Ground state of 16 particles with the Coulomb repulsion 1/r on a sphere under gravity

16 identical classical particles lie on the sphere ρ² + z² = 1, each with the energy U = 10(1 + z) (ρ is the distance from the z axis). Each of the 120 pairs adds v = 1/r, with r the straight-line distance. Enclose the lowest energy E₀ over all configurations.

Bounds are rounded outwards (lower ones down, upper ones up). Gaps come from the printed bounds, and shares of the gap are rounded so that they add up.

The tangent in r² at r = 1.46 gives v ≥ 1.0273 − 0.16067r² (rounded outwards). All points lie in a ball of squared radius 1, so Σ_pairs r² ≤ 256, while U ≥ 0, and E₀ ≥ 82.

The best of 600 numerical descents (point group C3v), with its particles grouped by place on the meridian, and with distances and energies from the unrounded positions:
particles | ρ | z | azimuths φ (°) | nearest r | ΣU | Σv within
9 | 0.88 to 0.9 | −0.48 to −0.43 | 0 40 80 120 160 200 240 280 320 | 0.56 to 0.58 | 48.67 | 33.66
6 | 0.51 to 0.53 | −0.86 to −0.85 | 0 60 120 180 240 300 | 0.524 | 8.88 | 20.94
1 | 0 | −1 | – | 0.533 | 0 | 0
Pairs between rows add 57.28 (1 with 2), 8.66 (1 with 3), 11.04 (2 with 3). The total, verified and rounded up, gives E₀ ≤ 189.13.

Let K(x, x′) = Σ_m K_m(s, s′) cos m(φ − φ′), s being the place on the meridian. If each K_m is a positive semidefinite form in a few functions of s, then Σ_ij K, with i = j included, is a sum of squares. Subtracting it and sharing the one-body terms among the pairs gives E₀ ≥ 120 min [v − 2K(x, x′) + W(x) + W(x′)] with W = [U − K(x, x)]/15. With functions adapted to the trial configuration above, a semidefinite program picks K at sampled positions, and the minimum is then bounded rigorously on small cells that cover all positions. Its dual, the relaxed optimum, is a pair distribution that no configuration need have. The table gives its (uncertified) particle count and mean z in zones cut midway between the rows above. Gaps are relative to 16a|v′(a)| = 28.6, with a = 0.559 the median nearest distance.
functions for m = 0, 1, … | relaxed optimum | lower bound | gap | seconds
4 2 1 | 9.86 at −0.54, 2.95 at −0.81, 3.19 at −0.99 | 176.0 | 46% | 6.2
6 4 2 1 | 7.74 at −0.46, 7.75 at −0.84, 0.51 at −0.98 | 183.13 | 21% | 6.7
8 5 4 4 2 1 | 7.82 at −0.45, 7.3 at −0.82, 0.88 at −0.99 | 187.79 | 4.7% | 10
10 8 7 6 5 4 2 1 1 | 8.45 at −0.45, 6.51 at −0.84, 1.04 at −1 | 188.91 | 0.77% | 13
13 11 10 9 8 7 6 5 4 3 2 | 8.76 at −0.45, 6.24 at −0.85, 1 at −1 | 189.00 | 0.45% | 40

A harmonic costs nothing on a thin ring where its own sum vanishes. On the trial's largest row, the unrounded angles give Σ_ij cos m(φ − φ′) = 0, 0, 0.01, 0, 0, 0.04, 0, 0, 80.84, 0 for m = 1 to 10. Of the best kernel's gap of 0.13 (with shares from unrounded values), 11% is the trial's Σ_ij K, led by m = 0 (6%). Passing from sampled positions to whole cells loses 70%, and the rest is pairs above the minimum.

The number n of particles with z > cos(3π/4) ≈ −0.707 is 9 in the trial and 8.76 in the best kernel's relaxed optimum. Once n is fixed, pairs with two, one or no particles there can have separate minima. For n = 9 a new kernel gives 36 × 1.57714 + 63 × 1.57519 + 21 × 1.57104 ≥ 189.00. One more kernel is made for n = 0 to 8 together and one for n = 10 to 16 together (76 s in all), and each n takes the best bound from any kernel, the earlier ones included:
n | E, at least
0 to 6 | 189.23
7 | 189.15
8 | 189.08
9 | 189.01
10 | 189.06
11 | 189.14
12 to 16 | 189.21
Bounds above 189.13 rule out all but n = 8 to 10 for a ground state. In all, 189.01 ≤ E₀ ≤ 189.13, a gap of 0.42% against the tangent's 375%.